Moment hierarchy for the spin-1/2 Heisenberg model on the doubly decorated square lattice, J = (1, 0.3)

Spins 1/2 sit on the infinite square lattice with two extra sites in a row on every bond. Its 2D cell has five sites (A, B1 to B4), and B2(−1,0) is B2 shifted by (−1,0) cells. Each cell's six bonds form two symmetry classes:
class 1, J₁ = 1: A–B1, A–B2, A–B3, A–B4 (making four-arm stars)
class 2, J₂ = 0.3: B1–B2(−1,0), B3–B4(0,−1) (making dimers)
H = Σ J Sᵢ·Sⱼ counts each bond once, with ħ = 1. Bound the ground-state energy per site, e.

Bounds and proved ranges are rounded outwards (lower ends down, upper ends up), and a tiny safety margin can shift even round values. Gaps and percentages come from the printed numbers.

Let c₁, c₂ be the means of ⟨S·S⟩ over each class. Then e = 0.8 c₁ + 0.12 c₂. Squares give a first bound. Their four-spin terms cancel by S×S = iS, and an unbonded pair is given its extreme S·S.
Let S be A's spin, and L₁ the sum over B1, B2, B3, B4. For U = −3S − 0.5 L₁ + iS×L₁ and V = 1.5 + S·L₁,
  0 ≤ U†·U + V² = 9 + 10S·L₁ + L₁².
On average S·L₁ = 4c₁ and L₁² ≤ 6, so 40c₁ ≥ −15.
Let S be B1's spin, and L₁ the spin of A and L₂ the spin of B2(−1,0). For U = −1.8 S − 0.4 L₁ − 0.5 L₂ + iS×(0.7 L₁ + L₂) and V = 0.9 + S·(0.7 L₁ + L₂),
  0 ≤ U†·U + V² = 3.24 + 4.17 S·L₁ + 5.2 S·L₂ + 0.5275 L₁² + 1.45 L₁·L₂ + L₂².
On average S·L₁ = c₁, S·L₂ = c₂, L₁² = 0.75, L₁·L₂ ≤ 0.25 and L₂² = 0.75, so 4.17 c₁ + 5.2 c₂ ≥ −4.748125.
Multiplying by 0.01759 and 0.02308 and adding gives e ≥ −0.37344 + R, with the remainder R = 0.00016 c₁ − 0.00002 c₂ (rounded away from zero). Since c₁ ≥ −3/4 and c₂ ≤ 1/4, R ≥ −0.00013. So e ≥ −0.3736.

Any state bounds e from above. These repeat a unit along the given cell vectors, perhaps with commuting or disjoint gates on top, so that interval arithmetic can evaluate them on the infinite lattice.
optimized unit | repeated by | e ≤
ten unentangled spins | (1,1) (1,−1) | −0.23 + 10⁻⁶
ten spins with 12 commuting gates exp(−iθSᶻSᶻ), one a bond, in local axes | (1,1) (1,−1) | −0.3272
one 10-site cluster | (1,1) (1,−1) | −0.3276
one 10-site cluster joined by two 4-site and one 2-site gate | (1,1) (1,−1) | −0.3342

The matrix ⟨P†Q⟩ over any list of operators is positive semidefinite in every state. A ground state averaged over symmetries keeps its energy, so entries can be equated under translations and 8 point operations, and many vanish or coincide by spin symmetries and time reversal. Optimizing over the remaining entries, or moments, is a semidefinite program, whose dual certificate is verified in interval arithmetic. Lists are centred on A and B1, with 1 included, and reach is the sum of an operator's sites' distances from the centre, in bonds. For example, with A, B1, B2 as sites 0 to 2, the matrix's real part, summed over components, includes
P \ Q | S₀ | S₁ | S₂ | iS₀×S₁ | iS₀×S₂
S₀ | 3/4 | c₁ | c₁ | −c₁ | −c₁
S₁ | c₁ | 3/4 | ⟨S₁·S₂⟩ | c₁ | 0
S₂ | c₁ | ⟨S₁·S₂⟩ | 3/4 | 0 | c₁
iS₀×S₁ | −c₁ | c₁ | 0 | 3/8 − (1/2)c₁ | (1/2)⟨S₁·S₂⟩
iS₀×S₂ | −c₁ | 0 | c₁ | (1/2)⟨S₁·S₂⟩ | 3/8 − (1/2)c₁

rung | operators added (how many at each centre) | moments | e ≥ | relative gap to −0.3342 | uncertified c₁, c₂ | seconds
1 | Sᵢ to reach 1 (5+3) | 5 | −0.6901 | 106% | −0.750, −0.750 | <0.1
2 | Sᵢ to reach 8 (85+77) | 134 | −0.6901 | 106% | −0.750, −0.750 | <0.1
3 | Sᵢ·Sⱼ on bonds to reach 13 (68+62) | 256 | −0.4763 | 43% | −0.500, −0.636 | 0.2
4 | Sᵢ×Sⱼ on bonds to reach 13 (68+62) | 500 | −0.3589 | 7.4% | −0.385, −0.426 | 0.5
5 | rank-2 SᵢSⱼ on bonds to reach 13 (68+62) | 500 | −0.3589 | 7.4% | −0.385, −0.426 | 0.7
6 | products of spins two steps apart to reach 4 (42+42) | 968 | −0.3469 | 3.8% | −0.362, −0.474 | 2
7 | three-spin products to reach 5 (40+32) | 1349 | −0.3437 | 2.8% | −0.364, −0.436 | 2
8 | Sᵢ×Sⱼ on bonds to reach 15 (88+82); products of spins two steps apart to reach 12 (282+267); three-spin products to reach 14 (200+176) | 4471 | −0.3430 | 2.6% | −0.364, −0.432 | 36
Rank 2 is the symmetric traceless part of the tensor product, and pairs two steps apart get all three products. Three-spin products live on connected triples, as Sᵢ(Sⱼ·Sₖ) and Sᵢ·(Sⱼ×Sₖ). The levels of a four-arm star require 4c₁ ≥ −1.5, but rungs 1, 2, 3, 4 and 5 have −3.000, −3.000, −2.000, −1.540 and −1.540. Rung 6 has −1.448.

Starting from rung 7's −0.3437, each group of operators is either dropped or extended by one shell, and the extensions' gains were used to choose rung 8:
operators | e ≥ if dropped | next reach (how many) | moments | e ≥ if extended
Sᵢ | −0.3467 | not run | – | –
Sᵢ·Sⱼ on bonds | −0.3437 | 15 (88+82) | 1419 | −0.3437
Sᵢ×Sⱼ on bonds | −0.3468 | 15 (88+82) | 1488 | −0.3436
rank-2 SᵢSⱼ on bonds | −0.3437 | 15 (88+82) | 1558 | −0.3437
products of spins two steps apart | −0.3455 | 6 (78+69) | 1559 | −0.3435
three-spin products | −0.3469 | 6 (56+56) | 1668 | −0.3434
Adding Sᵢ·Sⱼ on bonds gained 0.2138 at first, but none of that is lost by dropping them now.

Rung 8 raises the −0.3736 worked out above to −0.3430, with a separate certificate that isn't printed. So −0.3430 ≤ e ≤ −0.3342, which is 0.1042 to 0.1130 below the unentangled state's −0.23. Quantum Monte Carlo on 980 sites at temperature 1/40 gives an uncertified −0.3372 ± 0.0001, 66% of the way from the lower bound to the upper. Minimizing and maximizing a mean under rung 7 and e ≤ −0.3342 bounds it too.
symmetry-averaged mean | rung 8, uncertified | best trial state | proved range
c₁ | −0.364 | −0.364 | −0.376 to −0.335
c₂ | −0.432 | −0.357 | −0.548 to −0.284
S·S on A–B1(1,0) (2 steps) | 0.191 | not run | 0.116 to 0.230
S·S on A–A(1,0) (3 steps) | −0.113 | not run | −0.223 to 0.016
S·S on A–B1(0,1) (4 steps) | 0.141 | not run | −0.029 to 0.225
S·S on A–B1(−1,0) (4 steps) | 0.140 | not run | −0.053 to 0.242

At other values of J₂, rung 7 and a state with commuting gates, its repeating unit and angles chosen afresh for each row, give these bounds, beside the rung's uncertified means:
J₂ | e ≥ | e ≤ | relative gap | c₁ | c₂ | S·S on A–B1(1,0)
−0.3 | −0.3249 | −0.3209 | 1.2% | −0.37 | 0.21 | −0.16
−0.1 | −0.3082 | −0.3046 | 1.2% | −0.37 | 0.21 | −0.14
0.1 | −0.3125 | −0.3053 | 2.4% | −0.37 | −0.34 | 0.20
0.5 | −0.3813 | −0.3549 | 7.4% | −0.35 | −0.50 | 0.19
0.7 | −0.4223 | −0.3877 | 8.9% | −0.34 | −0.53 | 0.19
1.1 | −0.5106 | −0.4666 | 9.4% | −0.32 | −0.57 | 0.19